Euler–Rayleigh sums for a finite-range well in five dimensions

(a) A particle in five dimensions has H = p² − λv, with ħ = 1, v = 1/r + 1 for r < 1 and v = 0 beyond. Enclose the coupling λ₁ above which it has a negative level with angular momentum ℓ = 1. Also bound the next such coupling λ₂ with the same symmetry.
(b) As in (a), with v = 1/r + 2 in place of 1/r + 1.

Bounds are rounded outwards (lower ones down, upper ones up). Gaps and percentages come from the rounded numbers as printed.

(a) Writing ψ = rYf(r), with Y a spherical harmonic, makes f a radial function in 7 dimensions, with ∇²f = f″ + 6f′/r and weight r⁶. At zero energy f ∝ 1/r⁵ outside, so f′(1) = −5f(1). The regular solution of −∇²f = λvf is Σ(−λ)ᵏfₖ, with f₀ = 1, and each rⁿ in vfₖ puts rⁿ⁺²/((n + 2)(n + 7)) into fₖ₊₁. With cₖ = fₖ(1) + fₖ′(1)/5, Σ(−λ)ᵏcₖ is entire of order ½ and equals Π(1 − λ/λⱼ). Newton's identities give sₖ = Σλⱼ⁻ᵏ, and sₖ^(−1/k) < λ₁ < sₖ₋₁/sₖ.

Order 1:
  f₁ = r/6 + r²/14
  c₁ = 1/5 + 1/10 = 3/10
  s₁ = c₁ = 3/10
so λ₁ ≥ 3.33.

Order 2:
  f₂ = r²/84 + 5r³/504 + r⁴/504
  c₂ = 1/60 + 1/63 + 1/280 = 13/360
  s₂ = c₁s₁ − 2c₂ = 9/100 − 13/180 = 4/225
so λ₁ ≥ 7.5 and λ₁ ≤ 16.88.

Order 3:
  f₃ = r³/2016 + 11r⁴/18144 + r⁵/4200 + r⁶/33264
  c₃ = 1/1260 + 11/10080 + 1/2100 + 1/15120 = 367/151200
  s₃ = c₁s₂ − c₂s₁ + 3c₃ = 2/375 − 13/1200 + 367/50400 = 449/252000
so λ₁ ≥ 8.24 and λ₁ ≤ 9.98.

Order 4:
  f₄ = r⁴/72576 + r⁵/45360 + 383r⁶/29937600 + 223r⁷/69854400 + r⁸/3459456
  c₄ = 1/40320 + 1/22680 + 383/13608000 + 223/29106000 + 1/1330560 = 55247/523908000
  s₄ = c₁s₃ − c₂s₂ + c₃s₁ − 4c₄ = 449/840000 − 13/20250 + 367/504000 − 55247/130977000 = 521069/2619540000
so λ₁ ≥ 8.42 and λ₁ ≤ 8.958.

So 8.420 ≤ λ₁ ≤ 8.958, a gap of 6.3% of λ₁ itself. Numerically (uncertified) λ₁ ≈ 8.4902. On the same scale the lower bounds 3.330, 7.500, 8.240 and 8.420 miss it by 61%, 12%, 2.9% and 0.83%, and the upper bounds 16.880, 9.980 and 8.958 by 99%, 18% and 5.5%.

Removing the first term from s₂, which works best, gives λ₂ ≥ (4/225 − 1/8.958²)^(−1/2) ≥ 13.7, against about 20.4 (uncertified).

(b) Order 1:
  f₁ = r/6 + r²/7
  c₁ = 1/5 + 1/5 = 2/5
  s₁ = c₁ = 2/5
so λ₁ ≥ 2.5.

Order 2:
  f₂ = r²/84 + 5r³/252 + r⁴/126
  c₂ = 1/60 + 2/63 + 1/70 = 79/1260
  s₂ = c₁s₁ − 2c₂ = 4/25 − 79/630 = 109/3150
so λ₁ ≥ 5.37 and λ₁ ≤ 11.56.

Order 3:
  f₃ = r³/2016 + 11r⁴/9072 + r⁵/1050 + r⁶/4158
  c₃ = 1/1260 + 11/5040 + 1/525 + 1/1890 = 409/75600
  s₃ = c₁s₂ − c₂s₁ + 3c₃ = 109/7875 − 79/3150 + 409/25200 = 629/126000
so λ₁ ≥ 5.85 and λ₁ ≤ 6.94.

Order 4:
  f₄ = r⁴/72576 + r⁵/22680 + 383r⁶/7484400 + 223r⁷/8731800 + r⁸/216216
  c₄ = 1/40320 + 1/11340 + 383/3402000 + 223/3638250 + 1/83160 = 56941/190512000
  s₄ = c₁s₃ − c₂s₂ + c₃s₁ − 4c₄ = 629/315000 − 8611/3969000 + 409/189000 − 56941/47628000 = 189499/238140000
so λ₁ ≥ 5.953 and λ₁ ≤ 6.274.

So 5.953 ≤ λ₁ ≤ 6.274, a gap of 5.4% of λ₁ itself. Numerically (uncertified) λ₁ ≈ 5.9926. On the same scale the lower bounds 2.500, 5.370, 5.850 and 5.953 miss it by 58%, 10%, 2.4% and 0.66%, and the upper bounds 11.560, 6.940 and 6.274 by 93%, 16% and 4.7%.

Removing the first term from s₂, which works best, gives λ₂ ≥ (109/3150 − 1/6.274²)^(−1/2) ≥ 10.4, against about 15.3 (uncertified).